Is there a bond in the 4fφu state of an electron and the charges 1.2 and 1.2?

An electron in ℝ³ has H = −½Δ − 1.2/r_A − 1.2/r_B in atomic units, with A and B fixed R apart. In ξ = (r_A+r_B)/R and η = (r_B−r_A)/R, the level that becomes 4f in the united atom, 4fφu, has axial angular momentum m = 3, no node in ξ and no node in η. With its energy E(R), does W = E + 1.44/R have a well, or dip under its limit at infinite R?

Bounds are rounded outwards (lower ones down, upper ones up), with R²E rounded down and distances after "good to" up. The percentage and the limit on t come from the printed numbers, and are rounded down.

At large R, 4fφu becomes the symmetric pair of n = 4 parabolic states with n₁ = 0, n₂ = 0, at −9/200. There W ≈ −0.04500 + 6/(25R) + 100/R³ (uncertified), which repels at long range through the charges 1.2 and 0.2 of the fragments.

With E = −2p²/R², 2r_Ar_B(H−E) is the sum of X = −∂(ξ²−1)∂ + 9/(ξ²−1) + p²(ξ²−1) − 2.4Rξ on ξ > 1 and Y = −∂(1−η²)∂ + 9/(1−η²) + p²(1−η²) on |η| < 1. X's lowest eigenvalue α and Y's lowest β grow with p and cancel at the level, so 4fφu lies above a trial energy exactly when α + β > 0 there. On Laguerre and Legendre series, X and Y are diagonal plus a sum of squares. Dropping the squares beyond a cut gives exact floors under α and β, and zeroing the coefficients beyond it gives ceilings. At R = 21.1, cuts at N Laguerre and L Legendre terms of the right parity give:
N | L | W ≥ | W ≤ | above −9/200?
2 | 2 | −0.0421 | −0.0325 | yes
2 | 3 | −0.0333 | −0.0326 | yes
3 | 3 | −0.0328 | −0.0327 | yes

By the virial theorem the product RE falls as R grows, with slope −⟨−½Δ⟩. So a floor under E at R keeps W ≥ −9/200 inwards as far as (RE + 1.44)/(−9/200). From R = 60:
E(60) ≥ −0.0648, so RW ≥ 60×(−0.0648) + 1.44 = −2.448, good to 54.4.
E(54.4) ≥ −0.0668, so RW ≥ 54.4×(−0.0668) + 1.44 = −2.19392, good to 48.8.
E(48.8) ≥ −0.0692, so RW ≥ 48.8×(−0.0692) + 1.44 = −1.93696, good to 43.1.
E(43.1) ≥ −0.0724, so RW ≥ 43.1×(−0.0724) + 1.44 = −1.68044, good to 37.4.
E(37.4) ≥ −0.0767, so RW ≥ 37.4×(−0.0767) + 1.44 = −1.42858, good to 31.8.
E(31.8) ≥ −0.0826, so RW ≥ 31.8×(−0.0826) + 1.44 = −1.18668, good to 26.4.
E(26.4) ≥ −0.0905, so RW ≥ 26.4×(−0.0905) + 1.44 = −0.9492, good to 21.1.
E(21.1) ≥ −0.102, so RW ≥ 21.1×(−0.102) + 1.44 = −0.7122, good to 15.9.
E(15.9) ≥ −0.116, so RW ≥ 15.9×(−0.116) + 1.44 = −0.4044, good to 9.
E(9) ≥ −0.142, so RW ≥ 9×(−0.142) + 1.44 = 0.162, which isn't negative.
These 10 steps (30 ms) prove W ≥ −9/200 for all R ≤ 60. They exclude neither a well above −9/200 nor one beyond 60. The 0.24/R alone would allow steps of 0.24/(9/200) ≈ 5.33; the first is 5.6, and the shortest but the last 5.2.

As the lowest level of its symmetry, 4fφu also has a concave R²E, since in lengths scaled by R it is the minimum of expectation values that are linear in R. So its chords are floors, and 3 of them (with coefficients shown rounded) do the same work:
0 to 10: R²E from 0 to −13.73, so W ≥ 0.067/R ≥ 0.00670
10 to 30: R²E from −13.73 to −76.44, so W ≥ 17.625/R² − 1.6955/R ≥ −0.04078
30 to 60: R²E from −76.44 to −232.98, so W ≥ 80.1/R² − 3.778/R ≥ −0.04455

At R = 21.1, E ≤ −0.10100 lies at least 0.056 under −9/200, which is at least 82% of the repulsion 1.44/21.1. Multiplying both charges by t and dividing R by t multiplies E by t² and the repulsion by t³, so 4fφu would dip under its limit for t < 0.82.